Choosing moments to bound the energy of a C₁₂H₁₀ non-Kekulé diradical with one square and one hexagon in the Hubbard model

The molecule is C₁₂H₁₀, with the SMILES [CH2]C1=Cc2cc(C=C)cc([CH2])c21. Its 12 carbons, numbered in that order, have one π orbital each, and the 13 bonds are 1–2–…–8, 9–10–11, 2–12, 4–12, 6–9 and 10–12. The Hamiltonian is H = −t Σ hᵢⱼ + U Σ nᵢ↑nᵢ↓, where hᵢⱼ = Σσ (c†ᵢσ cⱼσ + h.c.) hops along a bond. Here t = 1 and U = 4, so energies are in units of t.

E₀ is the lowest energy of this finite lattice model with 12 π electrons. Which of nine families of constraints raise a lower bound on it most?

Bounds are rounded outwards (lower ones down, upper ones up), and in the table of candidates, shares between 1.5% and 2% are rounded down. Unless stated otherwise, gaps and percentages come from the printed numbers.

The Hückel levels are ±2.481, ±1.844, ±1.450, ±1, ±0.584 and 0 (twice), so 12 free electrons leave an open shell, with two in the two orbitals at 0, at a total of −14.72. With the interaction, the best determinant found, with Sᶻ = 1, gives E₀ ≤ −5.866, and a Lanczos vector of spin 1 over 853,776 determinants gives E₀ ≤ −6.949. Their difference, 1.083, serves as the correlation energy.

A ground state makes the matrix ⟨A†B⟩ positive semidefinite for A, B in any list of operators, and has ⟨A†(Σnᵢ − 12)⟩ = 0, so the least ⟨H⟩ under these conditions is a lower bound. The first list has 1, cᵢσ, nᵢ, nᵢ↑nᵢ↓, cᵢ↑cᵢ↓, the spins Sᵢ and their adjoints. Averaging over spin rotations and particle–hole conjugation leaves 311 unknown moments, and the bound is −14.719, which up to rounding is no better than dropping the interaction. No state has the optimal moments found. They make atom 7 empty, single and double with probabilities p₀ = 0.000, p₁ = 1.000 and p₂ = 0.000, for which Cauchy–Schwarz limits √(⟨h₆₇⟩² + ⟨h₇₈⟩²) to √(8p₁)(√p₀ + √p₂) = 0.00, yet they have √(0.817² + 1.819²) = 1.99.

At atom 2 the equations of motion are
  [c₂↑, H] = −c₁↑ − c₃↑ − c₁₂↑ + 4n₂↓c₂↑,
  [n₂↓c₂↑, H] = 4n₂↓c₂↑ − (n₂↓c₁↑ − S⁻₂c₁↓ + c†₁↓c₂↑c₂↓) − (n₂↓c₃↑ − S⁻₂c₃↓ + c†₃↓c₂↑c₂↓) − (n₂↓c₁₂↑ − S⁻₂c₁₂↓ + c†₁₂↓c₂↑c₂↓).
They suggest some of these nine candidates, each taken together with adjoints, spin-rotated images and i ↔ j:
- Hubbard operators: nᵢ↓cᵢ↑ on the 12 atoms
- spin-flip hops: c†ᵢ↑cⱼ↓ on the 13 bonds
- singlet pairs: cᵢ↑cⱼ↓ − cᵢ↓cⱼ↑ on the 13 bonds
- spin-dressed electrons: Sᶻᵢcⱼ↑ + S⁻ᵢcⱼ↓ on the 13 bonds
- charge-dressed electrons: nᵢcⱼ↑ on the 13 bonds
- electron triples: cᵢ↑cᵢ↓cⱼ↑ on the 13 bonds
- distant hops: c†ᵢσ cₖσ′ on the 17 pairs i, k two bonds apart
- two-site density matrices: ρ ⪰ 0 on the 13 bonds
- stationarity conditions: ⟨[H, A†B]⟩ = 0, true of any eigenstate, for A and B of the form cᵢ↑ or nᵢ↓cᵢ↑

Each round tries every candidate left. The table gives the share of the remaining gap that it closes, and the best is kept. A row ends when its family is kept. Nothing tried in round 5 reaches 2%, so we stop there. Figures for sets whose bounds aren't printed use unrounded values.

candidate | round 1 | round 2 | round 3 | round 4 | round 5
Hubbard operators | 84%
spin-flip hops | 4% | 0% | 9% | 1.5% | 0.4%
singlet pairs | 48% | 0% | 0% | <0.1% | 1%
spin-dressed electrons | 0% | 56%
charge-dressed electrons | 61% | 17% | 3% | 7%
electron triples | 0% | 0% | 0% | 0% | 1%
distant hops | 0% | 0% | 22%
two-site density matrices | 37% | 0% | <0.1% | 0.5% | 1%
stationarity conditions | 0% | 0% | 1% | 1% | 1%

round | added | moments | largest block | seconds for the kept set | E₀ ≥ | gap/correlation energy
1 | Hubbard operators | 408 | 24 | 0.1 | −8.213 | 117%
2 | spin-dressed electrons | 805 | 50 | 0.6 | −7.506 | 51%
3 | distant hops | 1539 | 50 | 3.1 | −7.383 | 40%
4 | charge-dressed electrons | 2112 | 76 | 7.0 | −7.354 | 37%

The spin-dressed electrons work together with the Hubbard operators: they raise the bound by under 0.001 in round 1, but by 0.707 in round 2. Once the Hubbard operators are in, the gain from charge-dressed electrons falls from 4.751 to 0.213. Leaving one family out of the final set multiplies its gap by 3.6 (Hubbard operators), 2.6 (spin-dressed electrons), 1.33 (distant hops) and 1.07 (charge-dressed electrons).

Here are some uncertified moments of the optima found, beside the trial state's. Spin correlations are left out where the energy needn't fix them yet.

moment | round 1 | round 2 | round 4 | trial state
⟨n₁↑n₁↓⟩ | 0.054 | 0.061 | 0.065 | 0.068
⟨n₂↑n₂↓⟩ | 0.107 | 0.109 | 0.113 | 0.114
⟨n₃↑n₃↓⟩ | 0.064 | 0.072 | 0.077 | 0.076
⟨n₄↑n₄↓⟩ | 0.105 | 0.109 | 0.117 | 0.122
⟨n₅↑n₅↓⟩ | 0.082 | 0.094 | 0.099 | 0.102
⟨h₁₂⟩ | 1.141 | 1.129 | 1.148 | 1.171
⟨h₂₃⟩ | 0.834 | 0.767 | 0.755 | 0.713
⟨h₂,₁₂⟩ | 0.720 | 0.671 | 0.669 | 0.608
⟨h₃₄⟩ | 0.855 | 0.795 | 0.799 | 0.778
⟨h₄₅⟩ | 1.003 | 0.996 | 1.015 | 0.965
⟨S₁·S₂⟩ | – | −0.455 | −0.444 | −0.452
⟨S₂·S₃⟩ | – | −0.279 | −0.204 | −0.209
⟨S₂·S₁₂⟩ | – | −0.241 | −0.159 | −0.145
⟨S₃·S₄⟩ | – | −0.288 | −0.221 | −0.240

The mean occupations per one-electron orbital, each rounded on its own, are:

level | round 1 | round 2 | round 4 | trial state
−2.481 | 1.927 | 1.875 | 1.879 | 1.866
−1.844 | 1.879 | 1.839 | 1.841 | 1.817
−1.450 | 1.823 | 1.792 | 1.795 | 1.770
−1.000 | 1.707 | 1.716 | 1.726 | 1.698
−0.584 | 1.504 | 1.577 | 1.608 | 1.589
0.000 | 1.000 | 1.000 | 1.000 | 1.000
0.584 | 0.496 | 0.423 | 0.392 | 0.410
1.000 | 0.293 | 0.284 | 0.274 | 0.302
1.450 | 0.177 | 0.208 | 0.205 | 0.230
1.844 | 0.121 | 0.161 | 0.160 | 0.183
2.481 | 0.072 | 0.125 | 0.121 | 0.134

With the multipliers checked in interval arithmetic, the families kept give −7.354 ≤ E₀ ≤ −6.949. For other values of U, here is the bracket with the first list and Hubbard operators, and the share of it that one more family closes.

U | 1 | 2 | 8 | 16
E₀ ≤ | −12.140 | −10.003 | −4.016 | −2.107
E₀ ≥ | −12.484 | −10.725 | −5.395 | −3.064
spin-flip hops | 0% | 0% | 0% | 0%
singlet pairs | 0% | 0% | 0% | 0%
spin-dressed electrons | 61% | 60% | 56% | 59%
charge-dressed electrons | 12% | 15% | 18% | 16%
electron triples | 0% | 0% | 0% | 0%
distant hops | 0% | 0% | 0% | 0%
two-site density matrices | 0% | 0% | 0% | 0%
stationarity conditions | 0% | 0% | 0% | 0%